Weighted cluster bounds for the Kondo–Hubbard model on the trellis lattice at n = 2/3

Spin-½ electrons move on an infinite two-dimensional lattice with sites A and B in each cell. Each site i also has a localized spin ½, labelled i′. Each cell's bonds, with the far end's cell offset in brackets, are of three types:
  α (legs): A–A(1,0), B–B(1,0), with t = 1
  β (rungs): A–B, with t = 0.5
  γ (between ladders): B–A(0,1), B–A(1,1), with t = 0.25
Each site has five bonds.

  H = −Σ_bonds t T_ij + Σ_sites [U d_i + J_K S_i·S_i′],

with T_ij = Σ_σ (c†_iσ c_jσ + h.c.), n_i = n_i↑ + n_i↓, d_i = n_i↑ n_i↓ and S_i the spin at i. Here U = 4 and J_K = 3. There are n = 2/3 electrons per site, or 4/3 per cell, and e is the ground-state energy per site. How well do clusters of 2 to 5 sites, and stars, bound e from below?

Bounds are rounded outwards (lower ones down, upper ones up), and levels are rounded down unless marked “about”. Unless stated otherwise, gaps and percentages come from the printed numbers.

Single bonds. Sharing each site's terms equally among its bonds writes H − μ Σ n_i, with μ = −2.2, as a sum of two-site operators h.
  α, 2 per cell: h = −T_12 + 0.6(S_1·S_1′ + S_2·S_2′) + 0.8(d_1 + d_2) + 0.44(n_1 + n_2). With N = 0 to 4 electrons the lowest levels are 0, 0.29 − 0.1√139 ≥ −0.8890, −0.8996, 1.97 − 0.1√139 ≥ 0.7910 and 3.36.
  β, 1 per cell: h = −0.5 T_12 + 0.6(S_1·S_1′ + S_2·S_2′) + 0.8(d_1 + d_2) + 0.44(n_1 + n_2). The levels are 0, −0.41, −0.2060, 1.27 and 3.36.
  γ, 2 per cell: h = −0.25 T_12 + 0.6(S_1·S_1′ + S_2·S_2′) + 0.8(d_1 + d_2) + 0.44(n_1 + n_2). The levels are 0, 0.29 − 0.05√91 ≥ −0.1870, −0.0594, 1.97 − 0.05√91 ≥ 1.4930 and 3.36.
A cell has ⟨Σ n_i⟩ = 4/3, so e ≥ [2 × (−0.8996) − 0.41 + 2 × (−0.187) − 2.2 × 4/3]/2 ≥ −2.7583.

Stars. Give each site its own terms, with μ = −1.8, and half of each of its bonds. Its neighbours then enter through a single orbital 2, with hopping ½√(Σt²).
  Σt² = 2 × 1² + 0.5² + 2 × 0.25², so h = −√0.59375 T_12 + 3 S_1·S_1′ + 4 d_1 + 1.8 n_1, with lowest levels 0, −0.225 − 0.025√1031 ≥ −1.0278, −0.9468, 3.575 − 0.325√159 ≥ −0.5231 and 7.6 for N = 0 to 4.
So e ≥ [2 × (−1.0278) − 1.8 × 4/3]/2 = −2.2278.

Upper bounds come from trial states. Uncorrelated sites, filled at random so as to minimize just the on-site terms, have energy −1.5. A Fermi sea among frozen local spins in a tripled cell (a net spin of 0.12 per site, densities that differ by up to 0.29 on equivalent sites) gives e ≤ −1.1287. Separate strips holding 3/5 of the bonds, in matrix-product states of bond dimension 120, give e ≤ −1.9433. A gap is the distance from a lower bound to −1.9433, relative to the energy −1.5 + 1.9433 = 0.4433 gained over the uncorrelated sites.

Anderson's clusters. Averaging a ground state over the lattice's symmetries keeps its energy and gives equivalent terms equal means. All sites are equivalent. So if a cluster operator h has the same total coefficient, for each type of term, as one cell of H − μ Σ n_i, then 2e − (4/3)μ = ⟨h⟩, which is at least the lowest level λ of h over all sectors of particle number and Sᶻ. Each bound has its own best μ, and a cluster's means refer to a mixture of the lowest states of h with the right density. Several clusters (I, II, …) may share h, and then their λ add. In equal sharing, each of them counts once for every symmetric copy that it has per cell. The table gives the lower bound on e when each total is shared equally, and when the shares are optimized. Sites are named by position, so B10 is site B of cell (1,0).
row | sites | shape | bonds | largest sector | equal weights | optimized | gap | seconds
(a) | B00 A01 A11; A00 B00 A10 | triangle; path | 1α 2γ; 1α 1β | 56 | −2.4684 | −2.3187 | 85% | 0.2
(b) | A00 B00 B10 A11 | triangle, one dangling site | 1α 1β 2γ | 346 | −2.4691 | −2.2603 | 72% | 0.3
(c) | A00 B00 A10 B10 A11 | triangle, 4-ring | 2α 2β 2γ | 2252 | −2.2975 | −2.2016 | 58% | 1
(d) | A00 B00 A01 B10 A11 | two triangles, one dangling site | 2α 1β 3γ | 2252 | −2.3273 | −2.2474 | 69% | 2
With equal weights (b) loses to some smaller cluster. Optimized, (b) with 4 sites beats every equal-weight row.

Number the sites as listed, from 1. Row (a) has bonds α 23, γ 12 13 in I and α 13, β 12 in II. Its optimized weights, at μ = −1.39, round to
  h on I = −1.13 T_23 − 0.5(T_12 + T_13)/2 + 0.28 S_1·S_1′ + 3.39(S_2·S_2′ + S_3·S_3′)/2 + 0.05 d_1 + 4.55(d_2 + d_3)/2 + 0.13 n_1 + 1.43(n_2 + n_3)/2.
  h on II = −0.87 T_13 − 0.5 T_12 + 1.54 S_1·S_1′ + 0.19 S_2·S_2′ + 0.6 S_3·S_3′ + 1.68 d_1 + 0.19 d_2 + 1.53 d_3 + 0.72 n_1 + 0.17 n_2 + 0.33 n_3.
With 0, 1, 2, … electrons the lowest levels are about 0.00, −1.50, −1.602, −1.584, −1.14, 2.59, 7.72 on I; 0.00, −1.161, −1.183, −1.03, −0.41, 1.85, 5.84 on II. The proved minima give e ≥ [−1.6018 − 1.1835 − 1.39 × 4/3]/2 ≥ −2.3194. A separate certificate, not shown, has less rounded coefficients, and its own minima over all particle numbers give −2.3187.

Row (b) has bonds α 23, β 12, γ 24 34. Its optimized weights, at μ = −1.34, round to
  h = −2 T_23 − 0.5 T_12 − 0.31 T_24 − 0.19 T_34 + 0.36 S_1·S_1′ + 3.29 S_2·S_2′ + 2.3 S_3·S_3′ + 0.05 S_4·S_4′ − 0.35 d_1 + 3.95 d_2 + 4.3 d_3 + 0.1 d_4 + 0.21 n_1 + 1.41 n_2 + 1.03 n_3 + 0.03 n_4.
The levels are about 0.00, −2.57, −2.734, −2.733, −2.705, −2.52, −2.14, 4.25, 13.36. The proved minimum gives e ≥ [−2.7345 − 1.34 × 4/3]/2 ≥ −2.2606. A separate certificate with less rounded coefficients gives −2.2603.

Row (c) has bonds α 13 24, β 12 34, γ 25 45. In its certificate, at μ = −1.44, h is the sum over rows of the coefficient times the average of the operators.
operators | equal share | mean at equal shares (uncertified) | optimized coefficient, rounded
T_ij on α bonds, total −2:
  T_13 | 1/2 | 0.90 | −0.32
  T_24 | 1/2 | 0.94 | −1.68
S_i·S_i′, total 6:
  S_1·S_1′, S_3·S_3′ | 2/5 | −0.38 | 0.83
  S_2·S_2′, S_4·S_4′ | 2/5 | −0.34 | 5.06
  S_5·S_5′ | 1/5 | −0.71 | 0.11
d_i, total 8:
  d_1, d_3 | 2/5 | 0.01 | 1.04
  d_2, d_4 | 2/5 | 0.01 | 6.78
  d_5 | 1/5 | 0.004 | 0.18
n_i, total 2.88:
  n_1, n_3 | 2/5 | 0.61 | 0.45
  n_2, n_4 | 2/5 | 0.58 | 2.39
  n_5 | 1/5 | 0.96 | 0.04
The terms that leave no choice add −0.5(T_12 + T_34)/2 − 0.5(T_25 + T_45)/2.
The levels are about 0.00, −2.08, −2.43, −2.486, −2.484, −2.31, −1.96, −1.02, 0.30, 5.97, 13.76. The proved minimum gives e ≥ [−2.4860 − 1.44 × 4/3]/2 = −2.2030. A separate certificate with less rounded coefficients gives −2.2016. Equal weights let ⟨n_5⟩ exceed ⟨n_2⟩ by 0.38, and the optimum brings both to about 0.67.

Reweighting (c) gains 0.0959, or 27% of its gap at equal weights. By the unrounded bounds of separate runs, reweighting only S_i·S_i′ gives 62% of that gain, only n_i gives 48%, only d_i gives 5% and only T_ij gives under 1%. Reweighting all but S_i·S_i′ gives 68%, all but n_i gives 83%, all but d_i gives 90% and all but T_ij gives 83%.

The gap 0.2583 of (c) splits among the terms of H by the difference of their uncertified means:
term | coefficient per site | mean in the bound | in the best trial state | part of the gap
T_ij on α bonds | −1 | 0.79197 | 0.50067 | 0.2913
T_ij on β bonds | −0.25 | 0.29870 | 0.23203 | 0.0167
T_ij on γ bonds | −0.25 | 0.34232 | 0.00000 | 0.0856
S_i·S_i′ | 3 | −0.43469 | −0.46838 | −0.1011
d_i | 4 | 0.01369 | 0.00511 | −0.0343
These approximate parts add up to 0.2582.

Result: −2.2016 ≤ e ≤ −1.9433, a gap of 58%. The lower bound comes from the separate certificate for row (c).